Three charged spinless bosons on a sphere around a monopole

Three charged spinless bosons move on a continuous sphere of radius R = 5 bohr, pierced evenly by four flux quanta (all Landau levels, no Zeeman term). In units of R and ħ²/mR², and with kinetic momenta π, H = Σ½πᵢ² + ΣV over three pairs, with V = 5/r along the chord r. E is the lowest level with L = 3.

Bounds are rounded outwards (lower ones down, upper ones up). Gaps come from the printed numbers.

Shells l = 2, 3, 4, 5, … have energies 1, 4, 8, 13, … This symmetry first occurs in the configuration (2)³, and has 1, 3, 2, 2, 2, 5, 2, … multiplets at kinetic energies 3, 6, 9, 10, 12, 13, 15, … So r ≤ 2 gives E ≥ 3 + 3 × 2.5 = 10.5.

In Legendre polynomials 1/r = ΣPₖ and r = 4/3 − (4/5)P₁ − (4/21)P₂ − (4/45)P₃ − (4/77)P₄ − … By exchange symmetry and angular momentum J, that state and the first of some other symmetries have these numbers of pairs.
pair | J | ⟨1/r⟩ = ⟨P₀⟩ + ⟨P₁⟩ + … | ⟨r⟩ | L = 3 | L = 2 | L = 4 | L = 0
(2)², symmetric | 0 | 1 − 2/3 + 2/7 − 1/14 + 1/126 = 5/9 | 20/11 | 0 | 7/5 | 0 | 0
(2)², symmetric | 2 | 1 − 1/3 − 3/49 + 2/49 + 1/441 = 286/441 | 2600/1617 | 15/7 | 4/7 | 11/7 | 3
(2)², symmetric | 4 | 1 + 4/9 + 4/49 + 1/196 + 1/15876 ≈ 1.5312 | 0.96177 | 6/7 | 36/35 | 10/7 | 0
For L = 3, first order is 3 + 5 × (1.3897 + 1.3125), so E ≤ 16.511. Bazley's V ≥ Π(ΠV⁻¹Π)⁻¹Π, with Π projecting on this configuration, puts 1/⟨r⟩ for ⟨1/r⟩, giving 3 + 5 × (1.3327 + 0.8912) ≈ 14.120, but the untouched levels start at 6, so only that much is proved.

Projecting V + c on all products under a kinetic cut leaves the others above cut − 3c. For example 1/(V + 11.3) ≈ 0.0641 − 0.0136P₁ − 0.00892P₂ − 0.00633P₃ − … Against Rayleigh–Ritz there, relative to the Coulomb shift 11.0:
cut | multiplets | c | lower | upper | gap | time
10 | 6 | 0 | 10.000 | 14.076 | 37% | 10 ms
15 | 15 | 0.3 | 13.967 | 13.999 | 0.29% | 20 ms
22 | 34 | 2.6 | 13.975 | 13.991 | 0.15% | 60 ms
33 | 73 | 6.3 | 13.9788 | 13.9871 | 0.075% | 0.21 s
48 | 150 | 11.3 | 13.9804 | 13.9854 | 0.045% | 1.9 s
At the last cut c = 0 would give 13.9788. Altogether 13.9804 ≤ E ≤ 13.9854. In the trial state's main configurations, the projected (and trial) state has weight 0.726 (0.721) in (2)³, 0.261 (0.265) in (2)²(3), 0.005 (0.005) in (2)(3)², 0.004 (0.004) in (2)²(4) and 0.002 (0.002) in (2)(3)(4), and its pairs average P₁ ≈ −0.277 (−0.277), P₂ ≈ −0.096 (−0.097) and P₃ ≈ 0.046 (0.047).

The same method encloses those other symmetries' lowest levels.
symmetry | first in | first order | lowest level | against E
L = 2 | (2)³ | 3 + 5 × (0.7778 + 0.3706 + 1.5749) ≈ 16.617 | [13.9303, 13.9403] | 0.0401 to 0.0551 below
L = 4 | (2)³ | 3 + 5 × (1.0191 + 2.1874) ≈ 19.033 | [15.253, 15.272] | 1.2676 to 1.2916 above
L = 0 | (2)³ | 3 + 5 × (1.9456) ≈ 12.728 | [12.61415, 12.61469] | 1.36571 to 1.37125 below